Bounding an observable with 2-RDM conditions: 8 electrons in 6 orbitals of NF at 2.20 Å

NF, with its nuclei 2.20 Å apart along z. We keep 8 electrons in 6 atom-centred combinations of ROHF/cc-pVTZ orbitals of the triplet, and freeze the other 8. They are 1 = px(F), 2 = py(F), 3 = p(N→F), 4 = p(F→N), 5 = px(N), 6 = py(N).

H = Σ h_pq E_pq + ½ Σ (pq|rs)(E_pq E_rs − δ_qr E_ps), where E_pq = a_p†a_q + b_p†b_q, and a and b annihilate up and down electrons. Our bounds are for this finite model, defined by these rounded integrals, with h_pq = h_qp, (pq|rs) = (qp|rs) = (rs|pq) and all others zero. All energies are in millihartree.
h11 = −4719, h22 = −4719, h33 = −3078, h44 = −4759, h55 = −2958, h66 = −2958, h15 = 2, h26 = 2, h34 = 14
(11|11) = 889, (11|22) = 801, (11|33) = 257, (11|44) = 792, (11|55) = 231, (11|66) = 230, (22|22) = 889, (22|33) = 257, (22|44) = 792, (22|55) = 230, (22|66) = 231, (33|33) = 717, (33|44) = 288, (33|55) = 657, (33|66) = 657, (44|44) = 877, (44|55) = 252, (44|66) = 252, (55|55) = 753, (55|66) = 676, (66|66) = 753
(12|12) = 44, (13|13) = 1, (14|14) = 45, (23|23) = 1, (24|24) = 45, (34|34) = 5, (35|35) = 37, (36|36) = 37, (56|56) = 38
(11|15) = −3, (11|26) = −2, (11|34) = −14, (22|15) = −2, (22|26) = −3, (22|34) = −14, (33|15) = −3, (33|26) = −3, (33|34) = −13, (44|15) = −2, (44|26) = −2, (44|34) = −13, (55|15) = −5, (55|26) = −4, (55|34) = −15, (66|15) = −4, (66|26) = −5, (66|34) = −15
(13|14) = −1, (13|35) = 1, (14|35) = 2, (15|34) = 1, (23|24) = −1, (23|36) = 1, (24|36) = 2, (26|34) = 1, (35|45) = −2, (36|46) = −2

We want two-sided bounds on A = S3·S4, the spin correlation of p(N→F) and p(F→N), in the lowest triplet. Which conditions matter for it? The variational 2-RDM (two-electron reduced density matrix) lower bound, or bootstrap, is a semidefinite program. Its unknowns are the one- and two-body moments (expectation values), and it minimizes ⟨H⟩ under conditions that the true state meets. The moments that it finds, the minimizer, need not be those of any state. They can be taken real, and averaged over spin rotations and the changes of orbitals' signs that leave H unchanged. For an open shell, averaging over rotations makes the program smaller but the bound weaker. We start with the sum rules ⟨N⟩ = 8, ⟨E_pq N⟩ = 8⟨E_pq⟩ and ⟨S²⟩ = 2, and with ⟨O†O⟩ ≥ 0 for every O that removes two electrons (the P condition), adds two (Q) or moves one (G). To bound A, we minimize ⟨A⟩ or ⟨−A⟩ instead, with the ceiling ⟨H⟩ ≤ −19162.31, which is just above the energy of the trial state. At each step we try further conditions, going on to larger ones, up to a limit, if none gains much. We shortlist them by their results, and from that list keep the cheapest that narrows the range at least two thirds as much as the best. Tables also give the gain in the energy bound.

For orbital 1, say, α1 = a1†a1, β1 = b1†b1, α1′ = 1 − α1, n1 = E11, m1 = 2 − n1, q1 = n1 − 1, S1 is its spin, and s1 projects on single occupation. A configuration lists the number of electrons in each orbital. We compare with a trial state, here the lowest triplet eigenvector, at −19162.321. Its main configurations, with their weights rounded down, are 221111 85.6%, 220211 12.7%, 222011 1.1%, 120221 0.16%, 210212 0.16%, 121121 0.05%. Numbers are computed in floating point unless they are called proved. Proved bounds are rounded outwards. Unproved energies and gains can be off by 1 in their last digit, as we round them so that they add up. Working uses the printed numbers, an expectation value given without working uses the unrounded moments, and a 0 may be a small number rounded.

The trial state has ⟨A⟩ = −0.4997. Adding λA to H, made Hermitian, would change its energy by λ⟨A⟩ − ½χλ² to second order, with χ = 1.66 per hartree. So actual states with a small extra energy g can shift ⟨A⟩ by about √(2χg). P, Q and G bound the energy by −19168.378, which is g = 6.068 below the ceiling, and that suggests a range of ±0.1419. Diagonalizing H + λA for all λ shows that actual triplet states within that g shift it by −0.1206 and +0.1618 at most.

Step 1. The range is −0.6893 to −0.4105, a width of 0.2788. We always look at the end that is further from the trial state's value. Here that is the lower end, the minimizer of ⟨A⟩. We show a few of the moments, rounded, in units of 10⁻⁴. We mostly pick ones that differ a lot from the trial state's, or that A or a test below depends on.
moment | meaning | trial state | minimizer
q3 | excess electrons in p(N→F) | −1193 | −495
S3·S4 | spin correlation of p(N→F) and p(F→N) | −4997 | −6893
S3·S5 | spin correlation of p(N→F) and px(N) | 1904 | 2188
S3·S6 | spin correlation of p(N→F) and py(N) | 1904 | 2188
E43² | a pair from p(N→F) to p(F→N) | 761 | 483
E43m3 | an electron from p(N→F) to p(F→N), times holes in p(N→F) | 4289 | 3292
E43n4 | an electron from p(N→F) to p(F→N), times electrons in p(F→N) | 4289 | 3242
Against the trial state, the minimizer changes the terms of H that move no electrons by −17.29. Among the others, it saves most on moving a pair from p(N→F) to p(F→N) (−0.14), then a pair from p(N→F) to px(N) (−0.13), then a pair from p(N→F) to py(N) (−0.13).

In the first two steps we search separately for broken equations ⟨[H, E_pq]⟩ = 0, and may reserve a numbered test for one of them, even if other kinds of test promise more. To find the other numbered tests, we scan thousands of simple inequalities at the minimizer, and pick a few that it breaks, favouring short ones with a large estimated gain.

(1) An eigenstate's energy doesn't change to first order when p(N→F) is rotated into p(F→N), so ⟨[H, E43]⟩ = 0. We write out the commutator's largest terms, with the moments as plain numbers, and add the others last.
⟨[H, E43]⟩ = ⟨−858 E43 + 579 E43n4 + 419 E43m3 − 13 s4 + 13 s3 − 37 E53E45 − 37 E63E46 + …⟩ = −858(0.4473) + 579(0.3242) + 419(0.3292) − 13(0.9266) + 13(0.9208) − 37(−0.266) − 37(−0.266) + 9.38 ≈ −29.15, which is impossible.

Erdahl's T2 condition is ⟨O†O + OO†⟩ ≥ 0 for any sum O of products of a creator followed by two annihilators. The three-body terms cancel.
(2) This tests the spins and occupations of p(N→F), p(F→N) and px(N) with the T2 operators u = b3†a3a4, v = b5†a4a5 and w = b6†a4a6, writing (u,v) for ⟨u†v + vu†⟩.
(u,u) = ⟨α3β3′α4 + α3′β3α4′⟩ = ⟨½ s3 + ⅔ S3·S4⟩ = ½(9208) + ⅔(−6893) ≈ 8.7
(v,v) = ⟨α4α5β5′ + α4′α5′β5⟩ = ⟨½ s5 + ⅔ S4·S5⟩ = ½(9969) + ⅔(−2187) = 3526.5
(w,w) = ⟨α4α6β6′ + α4′α6′β6⟩ = ⟨½ s6 + ⅔ S4·S6⟩ = ½(9969) + ⅔(−2187) = 3526.5
(u,v) = ⟨a3†b5†b3a5⟩ = ⟨−⅔ S3·S5⟩ = −⅔(2188) ≈ −1459
(u,w) = ⟨a3†b6†b3a6⟩ = ⟨−⅔ S3·S6⟩ = −⅔(2188) ≈ −1459
(v,w) = ⟨−a5†b6†b5a6⟩ = ⟨⅔ S5·S6⟩ = ⅔(2490) = 1660
For O = 5u + v + w, (O,O) = 25(8.7) + 3526.5 + 3526.5 + 10(−1459) + 10(−1459) + 2(1660) = −18589.5, which is impossible. The trial state gives 8344.

(3) W = S3·S4 − S3·S6 vanishes unless p(N→F) has an unpaired electron. If only orbital 4 has one too, W ≥ −¾, and if only 6 has, W ≥ −¼. If both have, W is 0 in the quartet and ±½√3 in the doublets. So, rounding down, W ≥ −⅞ s3.
⟨⅞ s3 + S3·S4 − S3·S6⟩ = ⅞(9208) + (−6893) − 2188 = −1024, which is impossible. The trial state gives 604.

T1 is like T2, but for products of three annihilators. T2′ extends T2 by letting each of its two squares add its own single annihilators, on any of the same orbitals, to O. Braces limit O to some orbitals. Three sets in braces give the orbitals for each of O's three factors. Doublet or quartet limits O to that spin. We can ask that a few orbitals have a positive reduced density matrix, with only the electron numbers and spins that the other orbitals can complete. Its higher moments are new unknowns, shared with any other condition on those orbitals. The Brillouin conditions are ⟨[H, E_pq]⟩ = 0, which holds in any eigenstate.
A condition's cost is its number of Lagrange multipliers: one for an equation or inequality, and r(r + 1)/2 for each spin block with r rows, which makes 2034 for P, Q and G.
To search for good orbitals for a type of condition, we estimate the gains of many choices for the end that we look at, solve with up to three of the most promising, and list the best for that end. Other candidates may just take the orbitals of a numbered test. In all we solve with 16 conditions, and list 10.
condition | cost | energy gain | least ⟨A⟩ | greatest ⟨A⟩ | width
(1) alone | 1 | 0.000 | −0.6866 | −0.4117 | 0.2749
(2) alone | 1 | 1.296 | −0.6075 | −0.4105 | 0.1970
(3) alone | 1 | 1.017 | −0.6597 | −0.4105 | 0.2492
(2) with any coefficients | 6 | 1.535 | −0.6073 | −0.4105 | 0.1968
Brillouin conditions | 15 | 0.000 | −0.6866 | −0.4118 | 0.2748
T2 on {3,4} | 39 | 0.000 | −0.6892 | −0.4105 | 0.2787
quartet T2 on {3,4,6} | 45 | 0.680 | −0.6507 | −0.4105 | 0.2402
quartet T1 on {1,2,3,4,5} | 55 | 0.000 | −0.6893 | −0.4105 | 0.2788
density matrix of {3,4,6} | 77 | 2.894 | −0.6352 | −0.4258 | 0.2094
T2′ on {5,6}†{3,4}{3,4} | 139 | 3.737 | −0.5895 | −0.4249 | 0.1646
The Brillouin conditions close 0% of the energy gap, and 1% of the range. We keep (2) alone.

Step 2. We look at the lower end, the minimizer of ⟨A⟩.
moment | meaning | trial state | minimizer
q3 | excess electrons in p(N→F) | −1193 | −804
S3·S4 | spin correlation of p(N→F) and p(F→N) | −4997 | −6075
S4·S5 | spin correlation of p(F→N) and px(N) | −2622 | −1289
S4·S6 | spin correlation of p(F→N) and py(N) | −2622 | −1289
E51 | an electron from px(F) to px(N) | 364 | 550

(4) This tests the spins and occupations of p(N→F), p(F→N) and py(N) with the T2′ operators u = E36a3, v = a4E46 and w = E56a5.
(u,u) = ⟨½ + ½ q3 + ½ s3 − 2 S3·S6⟩ = 5813
(v,v) = ⟨½ − ½ q4 + ½ s4 − 2 S4·S6⟩ = 10940
(w,w) = ⟨½ + ½ q5 + ½ s5 − 2 S5·S6⟩ = 5034
(u,v) = ⟨−¼ − ¼ q3 + ¼ q4 + ¼ q3q4 + S3·S4⟩ = −8282
(u,w) = ⟨¼ + ¼ q3 + ¼ q5 + ¼ q3q5 + S3·S5⟩ = 3907
(v,w) = ⟨−¼ + ¼ q4 − ¼ q5 + ¼ q4q5 + S4·S5⟩ = −3388
For O = 5u + 3v − 2w, (O,O) = 25(5813) + 9(10940) + 4(5034) + 30(−8282) − 20(3907) − 12(−3388) = −22023, which is impossible. The trial state gives 25716.

(5) X = q3 + q4, the electrons in p(N→F) and p(F→N) less 2, takes integer values, so X² ≥ X.
⟨X⟩ = ⟨q3 + q4⟩ = −804 + 1535 = 731
⟨X²⟩ = ⟨2 − s3 − s4 + 2 q3q4⟩ = 20000 − 8908 − 8259 + 2(−1169) = 495
⟨½X(X − 1)⟩ = ½(495) − ½(731) = −118, which is impossible. The trial state gives 1.9.

A triangle inequality says that the probabilities of an occupation pattern on three spin orbitals and of its opposite have a nonnegative sum.
We solve with 12 conditions, and list 8.
condition | cost | energy gain | least ⟨A⟩ | greatest ⟨A⟩ | width
(4) alone | 1 | 0.013 | −0.6045 | −0.4105 | 0.1940
(5) alone | 1 | 0.314 | −0.6053 | −0.4231 | 0.1822
(4) with any coefficients | 6 | 0.836 | −0.6043 | −0.4105 | 0.1938
Brillouin conditions | 15 | 0.002 | −0.6051 | −0.4118 | 0.1933
T1 on {4}{3,4}{5,6} | 24 | 2.604 | −0.5876 | −0.4228 | 0.1648
density matrix of {3,4,6} | 77 | 1.598 | −0.5979 | −0.4258 | 0.1721
T1 on {3,4,5,6} | 220 | 2.759 | −0.5848 | −0.4284 | 0.1564
all triangle inequalities | 440 | 0.275 | −0.6063 | −0.4203 | 0.1860
We keep T1 on {4}{3,4}{5,6}.

Step 3. We look at the lower end, the minimizer of ⟨A⟩.
moment | meaning | trial state | minimizer
m1 | holes in px(F) | 24 | 396
S1·S6 | spin correlation of px(F) and py(N) | 6 | 96
S2·S5 | spin correlation of py(F) and px(N) | 6 | 96
S3·S4 | spin correlation of p(N→F) and p(F→N) | −4997 | −5876
E51 | an electron from px(F) to px(N) | 364 | 572

(6) Let T = S1 + S2, the spin of px(F) and py(F), and R = S − T. They must couple to spin 1, so T·S = ½(S² + T² − R²) is 0 if T² = 0, and otherwise has these ranges: T² = ¾, −½ to 1; T² = 2, −1 to 2. So 4 T² − 3 T·S ≥ 0.
⟨T²⟩ = ⟨¾ s1 + ¾ s2 + 2 S1·S2⟩ = ¾(394) + ¾(394) + 2(0) = 591
⟨T·R⟩ = ⟨S1·S3 + S1·S4 + S1·S5 + S1·S6 + S2·S3 + S2·S4 + S2·S5 + S2·S6⟩ = 74 + 1 + 64 + 96 + 74 + 1 + 96 + 64 = 470
With T·S = T² + T·R, ⟨4 T² − 3 T·S⟩ = ⟨T² − 3 T·R⟩ = 591 − 3(470) = −819, which is impossible. The trial state gives 1.1.

(7) W = 8 S3·S4 + 3 S4·S6 vanishes unless p(F→N) has an unpaired electron. If only orbital 3 has one too, W ≥ −6, and if only 6 has, W ≥ −9/4. If both have, W is 11/4 in the quartet and −25/4 or ¾ in the doublets. So W ≥ −(25/4) s4.
⟨(25/4) s4 + 8 S3·S4 + 3 S4·S6⟩ = (25/4)(8077) + 8(−5876) + 3(−2208) ≈ −3151, which is impossible. The trial state gives 5767.

The stability condition is ⟨[O†, [H, O]]⟩ ≥ 0 for every combination O of the E_pq, which keeps N and S and so can't lower the energy.
We solve with 15 conditions, and list 10.
condition | cost | energy gain | least ⟨A⟩ | greatest ⟨A⟩ | width
(6) alone | 1 | 0.348 | −0.5770 | −0.4229 | 0.1541
Brillouin conditions | 15 | 0.001 | −0.5856 | −0.4239 | 0.1617
(6) for every choice of orbitals | 15 | 0.348 | −0.5770 | −0.4229 | 0.1541
(7) for every choice of orbitals | 120 | 0.201 | −0.5731 | −0.4228 | 0.1503
quartet T2 on {4,5,6}†{3,5,6}{4,5,6} | 171 | 0.717 | −0.5586 | −0.4236 | 0.1350
T2 on {4,5,6}†{3}{4,5,6} | 216 | 0.674 | −0.5598 | −0.4248 | 0.1350
T1 on {2,3,4,6} | 220 | 0.469 | −0.5788 | −0.4331 | 0.1457
density matrix of {3,4,5,6} | 426 | 1.666 | −0.5334 | −0.4493 | 0.0841
all triangle inequalities | 440 | 0.059 | −0.5862 | −0.4249 | 0.1613
stability condition | 666 | 0.000 | −0.5876 | −0.4228 | 0.1648
We keep the density matrix of {3,4,5,6}.

For comparison, we add whole conditions to P, Q and G in place of ours.
condition | cost | energy gap | width | width with the Brillouin conditions too
all of T1 | 2695 | 0.708 | 0.0931 | 0.0914
all of T2′ | 30201 | 0.015 | 0.0187 | 0.0184

For the member of the multiplet with Sz = S, which S₊ annihilates, instead of the average over rotations, P, Q and G alone would cost 5772 and leave an energy gap of 0.006.

For the conditions that we kept, the Lagrange multipliers write A and −A as constants plus terms with nonnegative expectation values (sum-of-squares certificates, too long to print). Rounding them and the trial state, checking in exact arithmetic and rounding the result outwards proves −0.5334 ≤ ⟨A⟩ ≤ −0.4492.